Closed-walk bounds for the Γ-matrix Kitaev model on the square-hexagon-dodecagon lattice with the short diagonals of its hexagons, K = (3, 1, 3, 3)

Spins 3/2, each with five anticommuting Hermitian matrices Γ that square to 1, sit on the infinite square-hexagon-dodecagon lattice with the short diagonals of its hexagons. Its 2D cell has twelve sites (A1 to A12), and A12(0,1) is A12 shifted by (0,1) cells. Each cell's 30 bonds form four symmetry classes:
class 1, K₁ = 3: A1–A7, A2–A5, A3–A4, A6–A11, A8–A12, A9–A10 (making dimers)
class 2, K₂ = 1: A1–A12(0,1), A2–A6, A3–A9(1,0), A4–A10(1,0), A5–A11, A7–A8(0,1) (making dimers)
class 3, K₃ = 3: A1–A2, A3–A7, A4–A5, A6–A9, A8–A11, A10–A12 (making dimers)
class 4, K₄ = 3: A1–A3, A1–A5, A2–A4, A2–A7, A3–A5, A4–A7, A6–A8, A6–A10, A8–A10, A9–A11, A9–A12, A11–A12 (short diagonals, making triangles)
A site uses a different Γ for each of its bonds in H = Σ K ΓᵢΓⱼ. Bound the ground-state energy per site, e, without assuming a flux sector.

Bounds are rounded outwards (lower ones down, upper ones up), and any percentage after “over” down. Gaps come from the printed bounds.

Kitaev's mapping turns H into free Majorana fermions with conserved bond signs uᵢⱼ = −uⱼᵢ = ±1. For the best signs, e = −⟨|ε|⟩/2, averaged over the eigenvalues ε of Mᵢⱼ = iKuᵢⱼ. Row sums show |ε| ≤ 13. The moments μₙ = ⟨εⁿ⟩ count closed walks, and odd loops cancel against their reverses. Let w₁, w₂, w₃, w₄, w₅ be the mean product of iu around these loops, from −1 (π flux) to 1:
w₁: A1–A5–A3–A7, twelve squares a cell
w₂: A1–A2–A4–A5, six squares a cell
w₃: A1–A5–A2–A7, six squares a cell
w₄: A1–A5–A4–A7, six squares a cell
w₅: A2–A5–A11–A6, three squares a cell
With ΣK² = 37 at A1,
  μ₂ = 37
  μ₄ = 2413 + 648w₁ + 324w₂ + 324w₃ + 324w₄ + 18w₅
  μ₆ = 181117 + 100116w₁ + 50058w₂ + 50058w₃ + 54432w₄ + 3456w₅ + 26730v
where −1 ≤ v ≤ 1 averages the 74 further loops a cell that 6 steps can trace.

Cauchy–Schwarz gives e ≥ −√μ₂/2 ≥ −3.0414. An even polynomial that touches t = |ε| from above at 5 and 13/2 uses more:
  2784275 + 261771t² − 2672t⁴ + 16t⁶ − 1581710t = (t − 5)²(2t − 13)²(659 + 92t + 4t²) ≥ 0.
Averaging gives 1581710⟨|ε|⟩ ≤ 8920138 − 129600w₁ − 64800w₂ − 64800w₃ + 5184w₄ + 7200w₅ + 427680v, which is at most 9619402, at w₁ = −1, w₂ = −1, w₃ = −1, w₄ = 1, w₅ = 1 and v = 1. So e ≥ −369977/121670 > −3.0409.

For a trial sector, take u = 1 along each bond as listed, but −1 on A6–A11, A9–A10, A10–A12, A2–A7, A3–A5 and A9–A11, repeated in every cell. Then w₁ = −1, w₂ = −1, w₃ = −1, w₄ = 1 and w₅ = −1, and this sector has μ₄ = 1423 and μ₆ = 56647. Hölder's inequality gives e ≤ −√(μ₂³/μ₄)/2 ≤ −2.9831, and polynomials under |ε| of degree 8 and 60 give −3.0252 and −3.0260. An uncertified band sum is −3.0261.

Any even polynomial above |ε| on [0, 13] bounds e from below once every loop is given its worst flux. A linear program picks one of each degree, and Sturm's theorem checks it. The last two columns describe the uncertified optimum, and like the gap they use the loop relations.
degree | loop types | e ≥ | with loop relations | relative gap to −3.0260 | touches at t | w₁, w₂, w₃, w₄
2 | 0 | −3.0414 | −3.0414 | 0.51% | 6.1 | –
4 | 5 | −3.0414 | −3.0353 | 0.31% | 6.0, 13.0 | −1, −1, −1, 1
6 | 16 | −3.0401 | −3.0262 | 0.0066% | 5.4, 6.7 | −1, −1, −1, 1
8 | 53 | −3.0401 | −3.0262 | 0.0066% | 5.4, 6.7, 13.0 | −1, −1, −1, 1
10 | 237 | −3.0401 | −3.0261 | 0.0033% | 5.2, 5.3, 6.0, 6.1, 6.8 | −1, −1, −1, 1
Loops of types 1 and 2 merge into one of type 4, whose sign is their product. That relation requires −w₁ − w₂ − w₄ ≤ 1. Without the relations, the optimum at degree 4 has w₁ = −1, w₂ = −1 and w₄ = 0.72, which makes the left side 1.28.

The best lower bound is the table's entry for degree 10 with loop relations, from a separate polynomial that isn't printed. So −3.0261 ≤ e ≤ −3.0260. At degree 10 with the loop relations, w₁ ≥ −0.99 would force e ≥ −3.0247, so over 99% of those squares have π flux; and w₂ ≥ −0.99 would force e ≥ −3.0250, so over 99% of those squares have π flux; and w₃ ≥ −0.99 would force e ≥ −3.0250, so over 99% of those squares have π flux. Only w₁, w₂ and w₃ were tested in this way.